Bosons with pair hopping on the three-dimensional Lieb lattice at filling 1

Each site of the infinite three-dimensional Lieb lattice (A sites at the corners of cubes and B sites on their edges) holds any number of bosons, n = b†b. An A site (1/4 of all) has 6 neighbours, and a B site has 2 neighbours.
H = −Σ_⟨ij⟩ K_ij + Σ u_i, with K_ij = b_i†b_j + ½b_i†²b_j² + h.c. and u = 10n(n − 1).
Bound e, the lowest energy per site at mean density ⟨n⟩ = 1.

Bounds and percentage ranges are rounded outwards (lower ends down, upper ends up). Gaps and other percentages come from the printed numbers.

Anderson's bound writes H as a sum of overlapping cluster Hamiltonians h, each at least its lowest level. A chemical potential handles the density: replacing u by v = u − 10n shifts e by −10. Each h conserves N = Σ n, so small N can be diagonalized (levels at or near the minimum are rounded down, to certified floors). For the tail of large N, h is bounded by a sum of one-site floors, since K_ij ≤ κ_i + κ_j with κ = ½n + ½n².
A bond, from A to B, has h = −K₁₂ + (1/6)v₁ + ½v₂. On |0, 2⟩, |1, 1⟩, |2, 0⟩ it is [0, −√2, −1; −√2, −20/3, −√2; −1, −√2, 0]. For N = 0…3 the lowest levels are 0, −5.277, −7.3015, −6.648. For whole n the floor is (7/6)n² − (23/6)n ≥ 2n − 7 on A and 4.5n² − 10.5n ≥ 2n − 8 on B, so h ≥ 2N − 15, which is at least −7 from N = 4 on. So e ≥ 10 + 3/2 × (−7.3015) ≥ −0.953.

For the star of bonds around an A site, let h be 0.89u − 5.44n at the centre, plus the mean of 1.65u − 4.02n − 4.32K over its 6 neighbours. For N = 0…9 the lowest levels are 0, −6.021, −7.53, −8.737, −9.686, −10.378, −10.778, −10.7839, −7.843, −4.276. For whole n the floor is 6.74n² − 16.5n ≥ 2.8n − 12.56 on the centre and 2.39n² − 3.78n ≥ 2.8n − 4.19 on each of 6 tips, so h ≥ 2.8N − 37.7, which is at least −9.7 from N = 10 on.
For the star of bonds around a B site, let h be 0.45u − 3.93n at the centre, plus the mean of (11/300)u + (17/300)n − 0.56K over its 2 neighbours. For N = 0…6 the lowest levels are 0, −3.969, −4.044, −4.0448, −3.822, −3.477, −2.953, and none is below −2.285 from there to N = 15. For whole n the floor is 4.22n² − 8.71n ≥ 0.36n − 4.85 on the centre and (13/300)n² − 0.295n ≥ 0.36n − 37/15 on each of 2 tips, so h ≥ 0.36N − 587/60, which is at least −4.0234 from N = 16 on.
The stars add up to H with u replaced by u − 5.27n, so e ≥ 5.27 + 1/4 × (−10.7839) + 3/4 × (−4.0448) ≥ −0.460.

Trial states bound e from above. The best Gutzwiller product of one-site states that was found has probabilities P(0), P(1), … ≈ 0.006, 0.987, 0.007, <0.001, … with |⟨b⟩| = 0.20 on A, and 0.002, 0.996, 0.002, <0.001, … with |⟨b⟩| = 0.11 on B. From its unrounded amplitudes, on-site energy 0.06652 and hopping −0.06678 give e ≤ −0.0002. Products of clusters of 2 and 1 sites, holding 1/6 of the bonds, give −0.052. Those of 4 sites, holding 1/2 of the bonds, give −0.158. A pair gas starts from n = 1 everywhere, with energy 0. Exciting a bond to (|2, 0⟩ + |0, 2⟩)/√2 costs Δ = 20, with matrix element τ = 2. Let ψ be the square root of a distribution that excites disjoint bonds with weight y² each, y = 0.094. As ψ ≥ 0 and no off-diagonal element of H is positive, other hops can be dropped, and a bond that is excited with probability w adds at most w(Δ − 2τ/y). The monomer–dimer recursion gives w ≥ 0.008324. With 3/2 bonds per site that adds at most −0.281, so e ≤ −0.281.

In the table, a cluster's bonds first have equal weights within a class, each with its share of its ends. Then each u, n and bond gets its own weight. The chemical potential is optimized for every entry. Sectors up to the listed N (lower for a row's smaller clusters) are certified one by one, on symmetric states, which hold the lowest level by Perron–Frobenius. A double star is a bond and every bond that touches it. An asterisk means that the tail's floor is reached, so a higher N could do better. Gaps from the reweighted bounds to −0.281 are relative to T = 0.531, the size of the retained hopping energy in the pair gas.
clusters | sites | N ≤ | states in the largest sector | e ≥ (equal) | e ≥ (reweighted) | gap | seconds
bonds | 2 | 24 | 25 | −0.953 | −0.953 | 127% | 0.06
stars | 7, 3 | 28 | 6284 | −0.506 | −0.460* | 34% | 3
double stars | 8 | 24 | 64061 | −0.463 | −0.403* | 23% | 47

For the double stars, leaving the weights of n, of u or of the bonds unoptimized gives −0.434, −0.455 or −0.437. With all weights free, also making equivalent sites agree on every P(n) up to n = 4 gives −0.395. Thus −0.395 ≤ e ≤ −0.281, and the Gutzwiller bound is too high by 52% to 75% of T.

With the hopping scaled by s, using reweighted bonds:
s | e ≥ | Gutzwiller e ≤ | its largest |⟨b⟩|
1/4 | −0.059 | 0.000 | 0
1/2 | −0.238 | 0.000 | 0
3/4 | −0.538 | 0.000 | 0
5/4 | −1.467 | −0.168 | 0.75
As e is concave in s, the true hopping energy at s = 1 is at least (−1.467 + 0.281)/0.25 = −4.744 and at most (−0.281 + 0.059)/0.75 = −0.296.